4 to 7 fermions held together by a Gaussian well in one dimension

N identical fermions move in the one-dimensional continuum at zero total momentum, with H = Σpᵢ²/2m + Σv(rᵢⱼ) over all pairs and v(r) = −8 exp(−r²). Units are ħ = m = 1. All have the same spin. Bound the bottom E of the spectrum for N = 4, 6 and 7.

Bounds are rounded outwards (lower ones down, upper ones up), with each boson energy in the summary rounded up. Gaps come from the printed numbers.

Pairs. At zero total momentum H is the sum over pairs of ap² + v with a = 2/N (Hall–Post), so an even pair is above that operator's lowest even level, and an odd pair above its lowest odd one (0 if there is none). Here every pair is odd.
Stars. H is also half the sum, over each choice of a central particle, of the others moving independently around it in ap² + v with a = 1/(N − 1) (Lévy-Leblond). They must fill its levels by Pauli's rule. Let Fₙ be the sum of the lowest n, and F′ₙ the same for particles that must vanish at the centre, which see each odd level twice. A spin state with n particles then contributes [(N − n)Fₙ + nF′ₙ₋₁]/2.
Upper bounds come from determinants of oscillator orbitals, the lowest being exp(−r²/2s). With Q quanta, their internal kinetic energy is (Q + (1/2)(N − 1))/2s, and their potential energy is a sum of Talmi integrals Iₖ, the means of v in the densities r²ᵏ exp(−r²/2s).

N = 4. At a = 1/2 the even and odd levels are at least −6.189 and −2.996. So E ≥ 6 × (−2.996) ≥ −17.98. At a = 1/3 the lowest states are at or above −6.493, −3.757, −1.627 and −0.262, so E ≥ 2 F′₃ = 2 × (−7.776) ≥ −15.56. The determinant has Q = 6 and ⟨H⟩ = 3.75/s + (475/64)I₁ − (159/16)I₂ + (465/32)I₃ − (175/16)I₄ + (315/64)I₅. At s = 0.342, I₀, I₁, … ≈ −6.16480, −3.66081, −2.17388, −1.29090, −0.766568, −0.455207, so ⟨H⟩ ≈ 10.965 − 18.182 and E ≤ −7.21.

N = 6. At a = 1/3 the even and odd levels are at least −6.493 and −3.757. So E ≥ 15 × (−3.757) ≥ −56.36. At a = 1/5 the lowest states are at or above −6.811, −4.595, −2.722, −1.243, −0.255 and −0.001 (just under the continuum), so E ≥ 3 F′₅ = 3 × (−11.677) ≥ −35.04. The determinant has Q = 15 and ⟨H⟩ = 8.75/s + ⟨V⟩. At s = 0.381, ⟨H⟩ ≈ 22.97 − 37.41 and E ≤ −14.44.

N = 7. At a = 2/7 the even and odd levels are at least −6.596 and −4.025. So E ≥ 21 × (−4.025) ≥ −84.6. At a = 1/6 the lowest states are at or above −6.909, −4.859, −3.092, −1.642, −0.568, −0.013 and −0.001 (just under the continuum), so E ≥ 3.5 F′₆ = 3.5 × (−13.028) ≥ −45.6. The determinant has Q = 21 and ⟨H⟩ = 12/s + ⟨V⟩. At s = 0.405, ⟨H⟩ ≈ 29.63 − 47.90 and E ≤ −18.2.

Summary. The first bound puts every pair in the even level. The gap is between the best lower bound and the upper one, relative to the size of the lower bound.
N | no Pauli rule | parity | stars | upper bound | gap
4 | −37.14 | −17.98 | −15.56 | −7.21 | 54% (stars)
6 | −97.40 | −56.36 | −35.04 | −14.44 | 59% (stars)
7 | −138.6 | −84.6 | −45.6 | −18.2 | 60% (stars)
Subtracting the energy of a Gaussian state of as many bosons proves that antisymmetry costs at least −15.56 + 37.10 = 21.54 for N = 4, −35.04 + 97.34 = 62.30 for N = 6 and −45.6 + 138.4 = 92.8 for N = 7.